Adsorbed layer on the stuffed kagome lattice, with a hard core, V₂, V₂′, V₃, ε_A and ε_B

The infinite stuffed kagome lattice consists of the integer points (x, y), of type A where x and y are both even and B elsewhere, with metric R² = x² + xy + y². Each site has an occupation n = 0 or 1, and H = Σ V nᵢnⱼ, counting each pair once, with couplings labelled by symmetry class. No two particles may form a pair of class 1 or 1′. A particle also costs ε_A on type A and ε_B on type B. The particles model adatoms on the top (A) and bridge (B) sites of a close-packed layer, ignoring any lower symmetry of the substrate.

class | R² | example | pairs per site
1 | 1 | (0,0) to (1,0), A–B | 3/2
1′ | 1 | (1,0) to (0,1), B–B | 3/2
2 | 3 | (0,0) to (1,1), A–B | 3/2
2′ | 3 | (−1,0) to (0,1), B–B | 3/2
3 | 4 | (0,1) to (2,1), B–B, ends share no class-1 neighbours | 3/2

Bound the least energy per site E₀ at each coverage θ from 0 to close packing, for (V₂, V₂′, V₃, ε_A, ε_B) = (3, 1, 2, 0, 0), (2, −2, 1, 0, 2), (2, 2, −1, 0, 0), (8, 6, 2, 7, 0), (6, 2, 6, 5, 0) and (20, 14, 5, 6, 0).

With spatial averages θ = ⟨n⟩ and P = ⟨nᵢnⱼ⟩, the energy per site is E = (3/2)V₂P₂ + (3/2)V₂′P₂′ + (3/2)V₃P₃ + (1/4)ε_A θ_A + (3/4)ε_B θ_B. An inequality that holds in every state of a small cluster can be averaged over all the cluster's symmetry images. That makes it a linear constraint on these moments in any configuration, periodic or not. Below, a, b, c, … are the values on a cluster's sites, in order, and brackets give the classes of their pairs. Coexisting domains of two structures attain the chord between their points (θ, E). Kanamori's method proves a chord to be E₀ by writing E minus the chord as a sum of nonnegative terms. Overall θ = (θ_A + 3θ_B)/4.

For (3, 1, 2, 0, 0), E = (9/2)P₂ + (3/2)P₂′ + 3P₃. A search of periodic cells suggests these structures, with moments (θ_A, θ_B, P₂, P₂′, P₃):
I: the empty lattice; (0, 0, 0, 0, 0); θ = 0, E = 0
II: particles on type A and vacancies on type B; (1, 0, 0, 0, 0); θ = 1/4, E = 0
III: particles only where x − y ≡ 0 mod 3 (12-site √3×√3 cell); (1/3, 1/3, 1/3, 1/3, 0); θ = 1/3, E = 2

Chord I–II is exact, as E = (9/2)P₂ + (3/2)P₂′ + 3P₃ ≥ 0.
On the rhombus a (0,0), b (1,0), c (−1,1), d (0,1) [types ABBB; ab, ac, ad, bd, cd excluded; bc in class 2′], the integer N = a+b+c+d has ⟨N⟩ = θ_A + 3θ_B and ⟨N²⟩ = θ_A + 3θ_B + 2P₂′, so (N−1)(N−2) ≥ 0 gives L₁ = 1 − θ_A − 3θ_B + P₂′ ≥ 0.
On the rhombus a (0,0), b (1,0), c (0,1), d (1,1) [types ABBB; ab, ac, bc, bd, cd excluded; ad in 2], N = a+b+c+d has ⟨N⟩ = θ_A + 3θ_B and ⟨N²⟩ = θ_A + 3θ_B + 2P₂, so (N−1)(N−2) ≥ 0 gives L₂ = 1 − θ_A − 3θ_B + P₂ ≥ 0.
Chord II–III is exact, as E − (24θ − 6) = (3/2)L₁ + (9/2)L₂ + 3P₃ ≥ 0.
On (−1,0), (0,1) [types BB; in class 2′], L₃ = ⟨a(1−b)⟩ = θ_B − P₂′ ≥ 0.
On (0,0), (1,1) [types AB; in class 2], L₄ = ⟨a(1−b)⟩ = θ_A − P₂ ≥ 0.
Also 1/3 − θ = (1/4)L₁ + (1/12)L₂ + (1/4)L₃ + (1/12)L₄, so III is close-packed.

So at chemical potential μ the ground state has θ = 1/4 for 0 < μ < 24. A linear program at fixed θ also bounds E₀, starting from the range that the one-site moments leave each term alone (Fréchet's inequalities). The table gives its bound at the θ of II and III as larger clusters are admitted, and the worst gap there, relative to |E| = 2 of III.

θ | 1/4 | 1/3 | gap
each term alone (Fréchet) | 0 | 0 | 100%
plus L on ≤ 4 sites | 0 | 2 | 0

For (2, −2, 1, 0, 2), E = (3/2)θ_B + 3P₂ − 3P₂′ + (3/2)P₃. The candidates are:
I: θ = 0, E = 0
IV: particles only at (0,1), (3,1), (1,2), with periods (2,2), (−2,4) (12-site √3×√3 cell); (0, 1/3, 0, 1/3, 0); θ = 1/4, E = −1/2
III: θ = 1/3, E = 1/2

Chord I–IV is exact, as E + 2θ = 3L₃ + (1/2)θ_A + 3P₂ + (3/2)P₃ ≥ 0.
Chord IV–III is exact, as E − (12θ − 7/2) = (7/2)L₂ + 3L₃ + (1/2)L₄ + (3/2)P₃ ≥ 0.
So θ = 1/4 for −2 < μ < 12.

For (2, 2, −1, 0, 0), E = 3P₂ + 3P₂′ − (3/2)P₃. The candidates are:
I: θ = 0, E = 0
V: particles only at (0,1), with periods (2,0), (0,2) (4-site cell); (0, 1/3, 0, 0, 1/3); θ = 1/4, E = −1/2
III: θ = 1/3, E = 2

On (0,0), (−2,1), (0,1) [types ABB; ac excluded; ab in 2; bc in 3], (a−b+c)(a−b+c−1) ≥ 0 gives L₅ = θ_B − P₂ − P₃ ≥ 0.
Chord I–V is exact, as E + 2θ = (3/2)L₅ + (1/2)θ_A + (9/2)P₂ + 3P₂′ ≥ 0.
Chord V–III is exact, as E − (30θ − 8) = 3L₁ + 5L₂ + (1/2)L₄ + (3/2)L₅ ≥ 0.
So θ = 1/4 for −2 < μ < 30. At θ = 1/3 the linear program's bound, with Fréchet's inequalities always kept, drops from 2 to 1 without L₁, 1/3 without L₂ and 3/2 without L₅. No other single L matters there.

For (8, 6, 2, 7, 0), E = (7/4)θ_A + 12P₂ + 9P₂′ + 3P₃. The candidates are:
I: θ = 0, E = 0
VI: particles only at (−1,−1), (0,1), (3,1), (1,3), (3,4), with periods (6,0), (0,6) (36-site 3×3 cell); (0, 5/27, 0, 0, 0); θ = 5/36, E = 0
VII: particles only where 3x + y ≡ 1 mod 6 (12-site cell); (0, 2/9, 0, 0, 1/18); θ = 1/6, E = 1/6
V: θ = 1/4, E = 1
III: θ = 1/3, E = 91/12

Chord I–VI is exact, as E = (7/4)θ_A + 12P₂ + 9P₂′ + 3P₃ ≥ 0.
On a (1,−2), b (−1,−1), c (0,−1), d (1,−1), e (2,−1), f (−1,0), g (0,0), k (1,0), l (−2,1), m (−1,1), o (0,1), p (1,1), r (2,1), s (−1,2) [types BBBBBBABBBBBBB], add these lines, whose means follow the arrows:
  −3g → −3θ_A
  −(a + e + f) − 2(b + l + m + p + r + s) − 3(c + d + k + o) → −27θ_B
  2(bg + gl) + ag + eg → 6P₂
  2(ab + bl + cm + ep + kr + ls + ps) + ae + ck + df + do → 18P₂′
  2(bd + bm + cl + dp + ks + lo + or) + af + ak + ce + eo → 18P₃
  co − fk → 0, in a further class 3″, with R² = 4
  2(dr + rs) − (ao + ef) − 2fp → 0, in a further class 4′, with R² = 7
Over 422 allowed states the least sum is −5, so L₆ = 5 − 3θ_A − 27θ_B + 6P₂ + 18P₂′ + 18P₃ ≥ 0.
Chord VI–VII is exact, as E − (6θ − 5/6) = (1/6)L₆ + (3/4)θ_A + 11P₂ + 6P₂′ ≥ 0.
On a (1,0), b (2,0), c (0,1), d (1,1), e (2,1), f (1,2) [types BABBBB; ab, ac, ad, bd, be, cd, de, df, ef excluded; bc, bf in 2; ae, cf in 2′; af, ce in 3], N = a+b+c+d+e+f has ⟨N⟩ = θ_A + 5θ_B and ⟨N²⟩ = θ_A + 5θ_B + 4P₂ + 4P₂′ + 4P₃, so (N−1)(N−2) ≥ 0 gives L₇ = 1 − θ_A − 5θ_B + 2P₂ + 2P₂′ + 2P₃ ≥ 0.
Chord VII–V is exact, as E − (10θ − 3/2) = (3/2)L₇ + (3/4)θ_A + 9P₂ + 6P₂′ ≥ 0.
On a (0,0), b (1,0), c (−1,1), d (0,1), e (1,1) [types ABBBB; ab, ac, ad, bd, be, cd, de excluded; ae in 2; bc in 2′; ce in 3], N = a+b+c+d+e has ⟨N⟩ = θ_A + 4θ_B and ⟨N²⟩ = θ_A + 4θ_B + 2P₂ + 2P₂′ + 2P₃, so (N−1)(N−2) ≥ 0 gives L₈ = 1 − θ_A − 4θ_B + P₂ + P₂′ + P₃ ≥ 0.
Chord V–III is exact, as E − (79θ − 75/4) = 6L₁ + (39/4)L₂ + (3/4)L₄ + 3L₈ ≥ 0.
So θ = 5/36 for 0 < μ < 6, θ = 1/6 for 6 < μ < 10 and θ = 1/4 for 10 < μ < 79. At θ = 1/3 the linear program's bound drops from 91/12 to 13/3 without L₂. No other single L matters there.

For (6, 2, 6, 5, 0), E = (5/4)θ_A + 9P₂ + 3P₂′ + 9P₃. The candidates are:
I: θ = 0, E = 0
VI: θ = 5/36, E = 0
VIII: particles only at (0,−1), (3,−1), (0,1), (1,2), (3,2), (−1,3), with periods (6,0), (0,6) (36-site 3×3 cell); (0, 2/9, 0, 1/18, 0); θ = 1/6, E = 1/6
IV: θ = 1/4, E = 1
III: θ = 1/3, E = 53/12

Chord I–VI is exact, as E = (5/4)θ_A + 9P₂ + 3P₂′ + 9P₃ ≥ 0.
Chord VI–VIII is exact, as E − (6θ − 5/6) = (1/6)L₆ + (1/4)θ_A + 8P₂ + 6P₃ ≥ 0.
Chord VIII–IV is exact, as E − (10θ − 3/2) = (3/2)L₇ + (1/4)θ_A + 6P₂ + 6P₃ ≥ 0.
Chord IV–III is exact, as E − (41θ − 37/4) = (25/4)L₂ + (1/4)L₄ + 3L₈ + 6P₃ ≥ 0.
So θ = 5/36 for 0 < μ < 6, θ = 1/6 for 6 < μ < 10 and θ = 1/4 for 10 < μ < 41. At θ = 1/3 the linear program's bound drops from 53/12 to 13/3 without L₂. No other single L matters there.

For (20, 14, 5, 6, 0), E = (3/2)θ_A + 30P₂ + 21P₂′ + (15/2)P₃. The candidates are:
I: θ = 0, E = 0
VI: θ = 5/36, E = 0
II: θ = 1/4, E = 3/2
III: θ = 1/3, E = 35/2

Chord I–VI is exact, as E = (3/2)θ_A + 30P₂ + 21P₂′ + (15/2)P₃ ≥ 0.
On the sites of L₆, add:
  −5g → −5θ_A
  −(e + p) − 2(a + b + f + l + s) − 3(c + d + k + m + o) → −27θ_B
  3eg + 2(ag + bg + gl + gs) + gp → 12P₂
  2(ab + ae + bl + cm + df + ls + ps) + ck + do + ep + km → 18P₂′
  3eo + 2(af + ak + bd + bm + cl + ks + lo) + ce + dp + mp → 20P₃
  co + dm − 2er → 0, in class 3″
  2rs + em − cp − 2fp → 0, in class 4′
Over 422 allowed states the least sum is −5, so L₉ = 5 − 5θ_A − 27θ_B + 12P₂ + 18P₂′ + 20P₃ ≥ 0.
Chord VI–II is exact, as E − ((27/2)θ − 15/8) = (3/8)L₉ + (51/2)P₂ + (57/4)P₂′ ≥ 0.
Chord II–III is exact, as E − (192θ − 93/2) = (33/2)L₁ + (51/2)L₂ + (9/2)L₈ + 3P₃ ≥ 0.
So θ = 5/36 for 0 < μ < 27/2 and θ = 1/4 for 27/2 < μ < 192. At θ = 1/3 the linear program's bound drops from 35/2 to 10 without L₂. No other single L matters there.

The searches whose results were kept took 0.3 s, with candidate clusters and inequalities already listed.